Partition function of an Ising ferromagnet on a sawtooth ring of 4 triangles

Spins σ = ±1 on sites a to h have H = −ΣJσσ′ over 12 bonds.
J = 1: ab, ac, ag, ah, bc, cd, ce, de, ef, eg, fg, gh
Bound ln Z at kT = 2.

Bounds are rounded outwards (lower ones down, upper ones up), and the gaps between them come from the printed numbers.

As a trial state, keep only the tree ac, ah, bc, cd, ce, eg, fg. Correlations multiply along it, with t = tanh(1/2) = 0.4621, so the other bonds' J⟨σσ⟩ are: ab via c, t²; ag via ce, t³; de via c, t²; ef via g, t²; gh via eca, t⁴. Gibbs–Bogoliubov adds (3t² + t³ + t⁴)/T to 8 ln 2 + 7 ln cosh(1/2), so ln Z ≥ 6.778. Retuning the tree's correlations gives 7.302, with eg moving most, to 0.92.

If a random tree contains each bond with probability ρ, then H is the mean of tree models with couplings J/ρ, and convexity bounds ln Z from above. With the two trees
ab, ac, ag, de, ef, eg, gh
ab, ah, bc, cd, ce, ef, fg
equally likely, ln Z ≤ 8 ln 2 + 2 ln cosh(1/2) + 5 ln cosh(1) ≤ 7.955. Over all 216 spanning trees, ρ is the effective resistance: 1/2 on ac, ag, ce, eg; 5/8 on ab, ah, bc, cd, de, ef, fg, gh. That gives 7.867.

Any n sites can hold Σρ ≤ n − 1, and within that limit the best ρ evens out |J|/ρ. The densest part is the whole graph, with Σ|J| = 12 for seven tree bonds. So ln Z ≤ 8 ln 2 + 7 ln cosh(6/7) ≤ 7.853, whatever the signs.

Splitting Z by the relative signs of some spins merges them into one, which feels the sum of their fields. Each line bounds one branch's ln Z with its own best ρ, after any constant ΣJσσ′/T among the merged spins.
a = e: field b + 2c + d + f + 2g + h; 7 ln 2 + 6 ln cosh(1) ≤ 7.455
a = −e: field b − d − f + h; 7 ln 2 + 6 ln cosh(2/3) ≤ 6.097
a = e = c: field 2b + 2d + f + 2g + h; 1 + 6 ln 2 + 5 ln cosh(1) ≤ 7.328
a = e = −c: field f + 2g + h; −1 + 6 ln 2 + 3 ln cosh(1) ≤ 4.461
a = −e = c: field 2b − f + h; 6 ln 2 + ln cosh(1) + 3 ln cosh(2/3) ≤ 5.216
a = −e = −c: field −2d − f + h; 6 ln 2 + ln cosh(1) + 3 ln cosh(2/3) ≤ 5.216
a = e = c = g: field 2b + 2d + 2f + 2h; 2 + 5 ln 2 + 4 ln cosh(1) ≤ 7.201
a = e = c = −g: field 2b + 2d; 5 ln 2 + 2 ln cosh(1) ≤ 4.334
a = e = −c = g: field 2f + 2h; 5 ln 2 + 2 ln cosh(1) ≤ 4.334
a = e = −c = −g: field 0; −2 + 5 ln 2 ≤ 1.466
a = −e = c = g: field 2b + 2h; 5 ln 2 + 2 ln cosh(1) ≤ 4.334
a = −e = c = −g: field 2b − 2f; 5 ln 2 + 2 ln cosh(1) ≤ 4.334
a = −e = −c = g: field −2d + 2h; 5 ln 2 + 2 ln cosh(1) ≤ 4.334
a = −e = −c = −g: field −2d − 2f; 5 ln 2 + 2 ln cosh(1) ≤ 4.334
The table sums Z over the branches, giving each its own retuned tree for the lower bound. The spins are picked greedily for the upper bound, in an untimed search. Gaps are relative to ln Z − 8 ln 2, which by enumeration is 1.952.
spins merged | ln Z ≥ | ln Z ≤ | gap | time
ae | 7.417 | 7.684 | 14% | 0.07 s
aec | 7.456 | 7.590 | 6.9% | 0.1 s
aecg | 7.496 | 7.497 | 0.051% | 0.02 s

Of four rings of 3 bonds, none is frustrated; of one ring of 4 bonds, none is frustrated. Enumeration gives the levels −12 (×2), −8 (×8), −4 (×60), 0 (×104), … and ln Z = 7.497. Bethe's choice ρ = 1 gives 6.987, which the bounds already show to be too low. At other temperatures, without branching, ln Z is bounded as follows.
T | tree ≥ | exact | reweighted ≤
8 | 5.60 | 5.65 | 5.71
4 | 5.83 | 5.98 | 6.17
1 | 12.76 | 12.77 | 12.92
1/2 | 24.69 | 24.69 | 24.71